Random isotopes in a harmonic triangular lattice: the zero-point energy

Atoms of mass 1 on an infinite triangular lattice move in two dimensions. A spring along the unit vector d costs ½K(d·(x_i − x_j))², with K = 1 to first neighbours (3 springs per atom). Independently, with probability 1/5, each atom has its mass multiplied by 1/9.
Bound the quantum ground-state energy per atom, e, with ħ = 1.

Bounds and ranges, including those in percent, are rounded outwards (lower ends down, upper ends up). Gaps and other percentages come from the printed bounds.

Let ξ = 1 or 9 be the factor on an atom's inverse mass, so that ξ_k = ⟨ξᵏ⟩ = 2.6, 17, 146.6, 1313, 11810.6. With D the force-constant matrix in mass-weighted coordinates, e = ½ tr √D per atom. This is 1.63977 to 1.63998 if every ξ = 1, and 4.91933 to 4.91992 if every ξ = 9. It is jointly concave in the ξ's and, as a trace norm, jointly convex in their square roots. By Jensen's inequality, the uniform crystal with ξ = 2.6 gives e ≤ 2.6444, and that with ξ = 1.96 = ⟨√ξ⟩² gives e ≥ 2.2956. The latter is also the energy of two pure domains, up to rounding.

At most μ₀ = 2 modes per atom can have ω > 0. The moments μ_k = tr Dᵏ per atom are sums over closed walks on the atoms. Staying has the matrix weight Σ K ddᵀ/m, and stepping along a spring −K ddᵀ/m. Using one atom j times brings a factor ξ_j:
μ₁ = 6ξ₁ = 15.6
μ₂ = 18ξ₂ + 6ξ₁² = 346.56
μ₃ = 54ξ₃ + 54ξ₁ξ₂ + (3/2)ξ₁³ = 10329.564
μ₄ = 162ξ₄ + 216ξ₁ξ₃ + 114ξ₂² + 42ξ₁²ξ₂ + (3/2)ξ₁⁴ = 332877.7464
μ₅ = 486ξ₅ + 810ξ₁ξ₄ + 900ξ₂ξ₃ + (495/2)ξ₁²ξ₃ + 255ξ₁ξ₂² + 30ξ₁³ξ₂ − (15/4)ξ₁⁵ = 11193511.2684

Now 2e sums ω over the modes, and μ_k sums ω²ᵏ. By Hölder's inequality, e ≤ ½√(μ₀μ₁) ≤ 2.7929 and e ≥ ½√(μ₁³/μ₂) ≥ 1.6548. Polynomials that are nonnegative for ω ≥ 0 and have no odd power beyond ω, summed over the modes, do better:
(ω − 1.5)²(ω − 5.5)²(ω² + 14ω + 57.25) = ω⁶ − 73.25ω⁴ + 2200.9375ω² − 5659.5ω + 3896.578125 ≥ 0, so 11319e ≤ 3896.578125μ₀ + 2200.9375μ₁ − 73.25μ₂ + μ₃, or e ≤ 2.3918.
ω(ω − 3)²(ω − 6)²(11ω³ + 198ω² + 1251ω + 2916) = 11ω⁸ − 1026ω⁶ + 33291ω⁴ − 539460ω² + 944784ω ≥ 0, so 1889568e ≥ 539460μ₁ − 33291μ₂ + 1026μ₃ − 11μ₄, or e ≥ 2.0188.

Such polynomials with n double roots need the moments up to μ_2n, and the best roots are Gauss nodes. The moments are exact, from an expansion in the fluctuations of ξ with the listed number of terms.
n | μ_2n/μ_(2n−1) | terms | e ≥ | e ≤ | gap/upper bound | seconds from n − 1 to n
2 | 32.2 | 636 | 2.053 | 2.384 | 14% | 0.004
3 | 34.8 | 4548 | 2.215 | 2.350 | 5.7% | 0.01
4 | 36.9 | 30360 | 2.250 | 2.333 | 3.6% | 0.07
5 | 38.5 | 190620 | 2.269 | 2.324 | 2.4% | 0.5
6 | 39.7 | 1171548 | 2.2896 | 2.3192 | 1.3% | 4
The moments haven't caught up with the lower bound from uniform crystals, and 2.2956 ≤ e ≤ 2.3192.

The random mixture lies at most 1.1% above two pure domains. At other probabilities, with n = 5 or the domains for the lower bound:
probability | μ₁ | μ₂ | e ≥ | e ≤ | excess over domains
0.1 | 10.8 | 181.44 | 1.9677 (domains) | 1.9865 | at most 0.96%
0.25 | 18 | 432 | 2.459 (domains) | 2.491 | at most 1.3%
0.5 | 30 | 888 | 3.279 (domains) | 3.319 | at most 1.3%
0.75 | 42 | 1392 | 4.0994 (domains) | 4.1291 | at most 0.73%
0.9 | 49.2 | 1717.44 | 4.5913 (domains) | 4.6084 | at most 0.38%